A parabolic quantum dot with Dresselhaus coupling in a magnetic field

An electron in the continuum plane has H = ½π² + ½r² + 0.75(σ_xπ_x − σ_yπ_y) + ½σ_z, with π = p + 0.75(−y, x) for a field B = 1.5, Pauli matrices σ and ħ = m = e = 1. Enclose E, the lowest level with J = L_z − σ_z/2 = 3/2.

Bounds, including intermediate ones, are rounded outwards (lower ones down, upper ones up). Relative gaps and percentages come from the printed numbers.

The Fock–Darwin frequencies are Ω = √(1 + 0.5625) = 1.25 and Ω ± B/2 = 2 and 0.5. With n₊ and n₋ circular quanta, L_z = n₊ − n₋ and the energy is 1.25 + 2n₊ + ½n₋ + ½σ_z. The coupling raises n₊ while turning ↓ to ↑, with the squared element (0.75·2)²(n₊ + 1)/1.25 = 1.8(n₊ + 1), and raises n₋ while turning ↑ to ↓, with 0.1125(n₋ + 1). The sector is a chain with energies aᵢ and bonds bᵢ from i to i + 1:
i | n₊, n₋, spin | aᵢ | bᵢ²
0 | 1, 0, ↓ | 2.75 | 3.6
1 | 2, 0, ↑ | 5.75 | 0.1125
2 | 2, 1, ↓ | 5.25 | 5.4
3 | 3, 1, ↑ | 8.25 | 0.225
4 | 3, 2, ↓ | 7.75 | 7.2
5 | 4, 2, ↑ | 10.75 | 0.3375
6 | 4, 3, ↓ | 10.25 | 9
7 | 5, 3, ↑ | 13.25 | 0.45

Read as a gauge field, the coupling costs 0.5625, and the diamagnetic inequality gives H ≥ 1 − 0.5625 − 0.5 = −0.0625. Completing a square on each mode instead leaves 1.25 − 0.5 − 0.9 for ↓ and 1.25 + 0.5 − 0.225 for ↑, so H ≥ −0.15.

Cutting the chain gives upper bounds. For lower bounds, Cauchy–Schwarz trades each bond b of the tail for shifts −w and −b²/w of its two sites. If the tail then stays above ε, there are at most as many levels below ε as negative pivots dᵢ = aᵢ − ε − bᵢ²/dᵢ₊₁.

Keep 3 sites, with w alternating between 0.85 and 0.045 from b₂ on. Site 3 becomes 8.25 − 0.045 − 5.4/0.85 ≥ 1.8520, and site 4 becomes 7.75 − 0.85 − 0.225/0.045 ≥ 1.9000. Every two sites these rise by 0.38 and 0. At ε = 1.8229:
  d₂ = 3.4271 − 0.85 ≈ 2.5771
  d₁ = 3.9271 − 0.1125/2.5771 ≈ 3.883446
  d₀ = 0.9271 − 3.6/3.883446 ≈ 0.000088
With no negative pivots, E ≥ 1.8229. The plain cut at ε = 1.8251 has
  d₂ = 3.4249
  d₁ = 3.9249 − 0.1125/3.4249 ≈ 3.892052
  d₀ = 0.9249 − 3.6/3.892052 ≈ −0.000062
With one negative pivot, E ≤ 1.8251.

Keep 6 sites, with w alternating between 0.045 and 0.8 from b₅ on. Site 6 becomes 10.25 − 0.8 − 0.3375/0.045 ≥ 1.950000000, and site 7 becomes 13.25 − 0.045 − 9/0.8 ≥ 1.955000000. Every two sites these rise by 0 and 0.25. At ε = 1.822984102:
  d₅ = 8.927015898 − 0.045 ≈ 8.882016
  d₄ = 5.927015898 − 7.2/8.882016 ≈ 5.116389
  d₃ = 6.427015898 − 0.225/5.116389 ≈ 6.38303957
  d₂ = 3.427015898 − 5.4/6.38303957 ≈ 2.58102396
  d₁ = 3.927015898 − 0.1125/2.58102396 ≈ 3.883428546
  d₀ = 0.927015898 − 3.6/3.883428546 ≈ 0.00000000023
With no negative pivots, E ≥ 1.822984102. The plain cut at ε = 1.822984118 has
  d₅ = 8.927015882
  d₄ = 5.927015882 − 7.2/8.927016 ≈ 5.120475
  d₃ = 6.427015882 − 0.225/5.120475 ≈ 6.38307465
  d₂ = 3.427015882 − 5.4/6.38307465 ≈ 2.581028596
  d₁ = 3.927015882 − 0.1125/2.581028596 ≈ 3.88342860824
  d₀ = 0.927015882 − 3.6/3.88342860824 ≈ −0.00000000091
With one negative pivot, E ≤ 1.822984118.

In exact arithmetic, with gaps relative to the oscillator energy 1.25:
sites | first w | lower | upper | relative gap | seconds
1 | 0.93 | 1.81 | 2.76 | 0.76 | 0.03
2 | 0.045 | 1.8227 | 1.8314 | 0.0070 | 0.04
3 | 0.85 | 1.8229 | 1.8251 | 0.0018 | 0.04
4 | 0.045 | 1.822983 | 1.823003 | 1.6e-5 | 0.06
5 | 0.82 | 1.8229840 | 1.8229867 | 2.2e-6 | 0.04
6 | 0.045 | 1.822984102 | 1.822984118 | 1.3e-8 | 0.04

The eigenstate's weights on sites 0 to 5 are about 0.8043, 0.1920, 0.0032, 4.3e-4, 3.7e-6 and 3.4e-7 (uncertified). They give ⟨σ_z⟩ ≈ −0.615. Second-order perturbation theory from site 0 gives 2.75 − 3.6/3 ≈ 1.550, which is below the best lower bound by 22% of 1.25.

The lowest level at six values of J:
J | without the coupling | lower | upper
3/2 | 2.75 | 1.82298 | 1.82299
1/2 | 0.75 | 0.23154 | 0.23155
−1/2 | 1.25 | 0.63787 | 0.63788
−3/2 | 1.75 | 1.05643 | 1.05644
−5/2 | 2.25 | 1.48338 | 1.48339
−7/2 | 2.75 | 1.91654 | 1.91655
Of these, J = 1/2 is the lowest.